Is there a bond in the 15rπ state of BH⁵⁺?

An electron in ℝ³ has H = −½Δ − 5/r_A − 1/r_B in atomic units, with A and B fixed R apart. In ξ = (r_A+r_B)/R and η = (r_B−r_A)/R, the level that becomes 15r in the united atom, 15rπ, has axial angular momentum m = 1, one node in ξ and 12 nodes in η. With its energy E(R), does W = E + 5/R have a well, or dip under its limit at infinite R?

Bounds are rounded outwards (lower ones down, upper ones up), with the well's depth rounded down and distances after "good to" up. The percentage comes from the printed numbers.

The levels 3pπ, 4dπ, … differ only in η nodes and never cross. At large R the first 12 go to A's n = 3 to 14, so 15rπ ends at −1/18 on B (in a tie B's state is lower, as it feels the larger neighbour), with n = 3 and parabolic numbers n₁ = 1, n₂ = 0. There W ≈ −1/18 + 45/(2R²) + 45/R³ (uncertified), which repels at long range through the n = 3 state's dipole in the field of charge 5.

With E = −2p²/R², 2r_Ar_B(H−E) is the sum of X = −∂(ξ²−1)∂ + 1/(ξ²−1) + p²(ξ²−1) − 6Rξ on ξ > 1 and Y = −∂(1−η²)∂ + 1/(1−η²) + p²(1−η²) − 4Rη on |η| < 1. X's second eigenvalue α and Y's 13th β grow with p and cancel at the level, so 15rπ lies above a trial energy exactly when α + β > 0 there. On Laguerre and Legendre series, X and Y are diagonal plus a sum of squares. Dropping the squares beyond a cut gives exact floors under α and β, and zeroing the coefficients beyond it gives ceilings.
An uncertified scan of the curve suggests three distances, and their energies the trial value W = −0.0323, where p² = 2.5R + 0.01615R²:
R = 80, p² ≈ 303.36: α ≥ −396 and β ≥ 399, so α + β ≥ 3.
R = 90, p² ≈ 355.82: α ≤ −446.7 and β ≤ 446.4, so α + β ≤ −0.3.
R = 100, p² ≈ 411.50: α ≥ −497.4 and β ≥ 497.7, so α + β ≥ 0.3.
So W is under −0.0323 at 90 but above it at 80 and 100, and has a minimum between. Shorter cuts at N Laguerre and L Legendre terms show how many that takes:
N | L | W(80) ≥ | W(90) ≤ | W(100) ≥ | well? | time
3 | 20 | −0.07323 | −0.02421 | −0.13158 | undecided | 10 ms
4 | 23 | −0.04618 | −0.02975 | −0.07992 | undecided | 20 ms
4 | 26 | −0.03402 | −0.03198 | −0.05253 | undecided | 20 ms
4 | 29 | −0.03324 | −0.03231 | −0.03410 | undecided | 20 ms
5 | 32 | −0.03112 | −0.03241 | −0.03226 | yes | 20 ms
6 | 35 | −0.03106 | −0.03241 | −0.03219 | yes | 20 ms

Closer triples narrow it. W(90) is at least 4.1×10⁻⁵ under W(88) and 1.1×10⁻⁵ under W(92). W(90.4) is at least 3.1×10⁻⁷ under W(90.2) and 1.5×10⁻⁷ under W(90.6). So a minimum lies within 0.2 of 90.4, where W ≤ −0.032418.

Here are more enclosures along 15rπ. The kinetic energy T, and W's slope, which the virial theorem gives as −(W+T)/R from unrounded values, are uncertified.
R | E | W + 1/18 | T | slope
54 | [−0.0997, −0.0996] | [0.0484, 0.0486] | 0.106 | −0.0018
72 | [−0.09678, −0.09677] | [0.02822, 0.02823] | 0.0716 | −0.00061
90 | [−0.08798, −0.08797] | [0.02313, 0.02315] | 0.0329 | −5.3×10⁻⁶
102 | [−0.08118, −0.08117] | [0.02339, 0.02341] | 0.0315 | 6.3×10⁻⁶
110 | [−0.07842, −0.07841] | [0.02259, 0.02261] | 0.0527 | −0.00018
140 | [−0.07389, −0.07388] | [0.01737, 0.01739] | 0.0595 | −0.00015
230 | [−0.0691, −0.0690] | [0.0081, 0.0083] | 0.0626 | −6.7×10⁻⁵

To cover the gaps between these points, note that the product RE falls as R grows, with slope −T. So a floor under E at R keeps W ≥ −0.03265 inwards as far as (RE + 5)/(−0.03265):
E(102) ≥ −0.08118 gives RW ≥ −3.28036, good to 100.5.
E(100.5) ≥ −0.08193 gives RW ≥ −3.233965, good to 99.1.
E(99.1) ≥ −0.08267 gives RW ≥ −3.192597, good to 97.8.
E(97.8) ≥ −0.08338 gives RW ≥ −3.154564, good to 96.7.
E(96.7) ≥ −0.08399 gives RW ≥ −3.121833, good to 95.7.
E(95.7) ≥ −0.08457 gives RW ≥ −3.093349, good to 94.75.
E(94.75) ≥ −0.08512 gives RW ≥ −3.06512, good to 93.88.
E(93.88) ≥ −0.08563 gives RW ≥ −3.0389444, good to 93.08.
E(93.08) ≥ −0.08611 gives RW ≥ −3.0151188, good to 92.35.
E(92.35) ≥ −0.08655 gives RW ≥ −2.9928925, good to 91.67.
In all, 27 steps reach 0, the shortest 0.61 long at R = 90.4. W ≥ −0.03246 takes 71 steps (1.4 s). W ≥ −0.032425 takes 182 steps (3.3 s).

So the least W for R ≤ 102 is in [−0.032425, −0.032418], a gap of 2.6% of the depth 0.000266 that comes next. Leaving the well outwards costs at least 0.000266 hartree, as W(102) ≥ −0.032152. Its bottom is at least 0.023 above −1/18, so this well is only metastable.